The best order of 7 unequal line charges in a linear harmonic trap

7 classical particles move on the x axis: 3 of kind A (charge q = 1, trap energy x²), 2 of kind B (charge q = 2, trap energy 0.5x²), 1 of kind C (charge q = 3, trap energy 0.5x²) and 1 of kind D (charge q = 3, trap energy 1.5x²). A pair at distance r adds −qq′ ln r. Find the order in the ground state, and enclose its energy E₀.

Bounds, including the cost of other orders, are rounded outwards (lower ones down, upper ones up), and the closest rival's energy down and its slack up. Percentages come from the printed bounds.

Clusters first. Write each trap energy as kx²/2. The k total 12, so Lagrange's identity bounds the trap energy below by Σ_pairs kk′r²/24, and each pair can be minimized alone.
pair | number | energy | best r | minimum
AA | 3 | (1/6)r² − ln r | 1.732 | −0.0493
AB | 6 | (1/12)r² − 2 ln r | 3.464 | −1.4849
AC | 3 | (1/12)r² − 3 ln r | 4.243 | −2.8356
AD | 3 | (1/4)r² − 3 ln r | 2.449 | −1.1876
BB | 1 | (1/24)r² − 4 ln r | 6.928 | −5.7424
BC | 2 | (1/24)r² − 6 ln r | 8.485 | −9.8300
BD | 2 | (1/8)r² − 6 ln r | 4.899 | −6.5342
CD | 1 | (1/8)r² − 9 ln r | 6 | −11.6258
So E₀ ≥ −71.23. The sum of a triple's three such pair energies has the minimum (certified as below) AAA 0.199 (×1), AAB −2.816 (×6), AAC −5.518 (×3), AAD −1.966 (×3), BAB −8.712 (×3), BAC −14.125 (×6), BAD −9.119 (×6), CAD −15.609 (×3), BBC −24.016 (×1), BDB −18.412 (×1), BDC −27.705 (×2). Each pair lies in 5 triples, and dividing the total by 5 gives E₀ ≥ −69.89. The 35 clusters of 4, divided by 10, give −67.48. The 21 clusters of 5, divided by 10, give −65.00.

In a fixed order each pair energy is convex in x′ − x, so it lies above its tangent at trial positions, a constant force qq′/r. The particles then decouple. With G the net force on one from the others, minimizing kx²/2 − Gx gives E ≥ E_trial − Σ (kx − G)²/(2k) for that whole order. Take BBAAADC at −4.8, −2.8, −1.1, −0.4, 0.3, 1.6, 5.3. For each later particle, a row gives the distance, the pair energy and the force on that particle.
B₁ | 2, −2.7726, 2 | 3.7, −2.6167, 0.5405 | 4.4, −2.9632, 0.4545 | 5.1, −3.2585, 0.3922 | 6.4, −11.1378, 0.9375 | 10.1, −13.8752, 0.5941
B₂ | 1.7, −1.0613, 1.1765 | 2.4, −1.7509, 0.8333 | 3.1, −2.2628, 0.6452 | 4.4, −8.8896, 1.3636 | 8.1, −12.5512, 0.7407
A₃ | 0.7, 0.3567, 1.4286 | 1.4, −0.3365, 0.7143 | 2.7, −2.9798, 1.1111 | 6.4, −5.5689, 0.4688
A₄ | 0.7, 0.3567, 1.4286 | 2, −2.0794, 1.5 | 5.7, −5.2214, 0.5263
A₅ | 1.3, −0.7871, 2.3077 | 5, −4.8283, 0.6
D₆ | 3.7, −11.775, 2.4324
particle | G | kx | slack
B₁ | −4.9188 | −4.8 | 0.00706
B₂ | −2.7593 | −2.8 | 0.000828
A₃ | −2.0058 | −2.2 | 0.00943
A₄ | −0.7385 | −0.8 | 0.000946
A₅ | 0.2726 | 0.6 | 0.0268
D₆ | 4.7875 | 4.8 | 2.60×10⁻⁵
C₇ | 5.3623 | 5.3 | 0.00194
The rows' pair energies sum to −36.624 − 26.5158 − 8.5285 − 6.9441 − 5.6154 − 11.775, and the trap adds 34.7850. The minimum for BBAAADC is therefore in [−61.265, −61.217].

trial for BBAAADC | lower | upper | gap/(Σ_pairs qq′)
equal spacing 1.7 from −5.4, matched to the equilibrium | −81 | −47 | 49%
equilibrium rounded to 0.1 | −61.265 | −61.217 | 0.069%
equilibrium rounded to 0.01 | −61.23215 | −61.23190 | 0.00036%
equilibrium rounded to 0.001 | −61.2319899 | −61.2319807 | 1.3×10⁻⁵%
Here Σ_pairs qq′ = 70. Measured from the final upper bound, the cluster bounds leave 14%, 12%, 8.9% and 5.4%.

The closest rival, BDAAABC, taken at −4.55, −1.75, −0.39, 0.26, 0.94, 2.61, 5.57, has the unbalanced forces −0.005, −0.026, 0.006, 0.04, −0.024, 0.013, −0.004, so it can't go below its energy less its slack, −60.980 − 0.001 = −60.981. Certifying all 210 orders (up to reflection) at their equilibria, in interval arithmetic, took 0.4 s. The table has the lowest 14 and the highest two.
rank | order | spacings | E, at least
1 | BBAAADC | 2.05, 1.73, 0.67, 0.65, 1.34, 3.73 | −61.2319829
2 | BDAAABC | 2.80, 1.36, 0.65, 0.67, 1.68, 2.96 | −60.980
3 | BBDAAAC | 2.00, 2.16, 1.18, 0.64, 0.69, 3.44 | −59.63
4 | BBAADAC | 2.04, 1.74, 0.69, 1.15, 1.05, 3.45 | −59.48
5 | BBADAAC | 2.02, 1.76, 1.10, 1.06, 0.69, 3.45 | −58.99
6 | BADAABC | 2.53, 1.02, 1.17, 0.69, 1.69, 2.95 | −58.95
7 | BAAADBC | 2.54, 0.68, 0.63, 1.14, 2.14, 2.91 | −58.53
8 | BAADABC | 2.54, 0.68, 1.03, 1.12, 1.72, 2.94 | −58.18
9 | BDAABAC | 2.79, 1.37, 0.66, 1.08, 0.71, 3.34 | −57.33
10 | BABAADC | 2.42, 0.68, 1.12, 0.66, 1.35, 3.74 | −57.21
11 | BCAAADB | 2.15, 2.18, 0.68, 0.66, 1.37, 2.80 | −57.01
12 | BDBAAAC | 2.75, 1.51, 0.92, 0.62, 0.68, 3.45 | −56.01
13 | BDABAAC | 2.78, 1.37, 0.91, 0.77, 0.66, 3.43 | −55.94
14 | BAABADC | 2.51, 0.64, 0.73, 0.94, 1.35, 3.73 | −55.52
209 | AABBCDA | 0.56, 0.53, 1.14, 1.53, 1.53, 0.82 | −22.73
210 | AABCBDA | 0.56, 0.53, 1.35, 1.53, 1.32, 0.83 | −22.71
The first equilibrium's energy is at most −61.2319828. So −61.2319829 ≤ E₀ ≤ −61.2319828, and the ground state is BBAAADC. Any inequivalent order costs at least 0.25 more, about 0.36% of Σ_pairs qq′.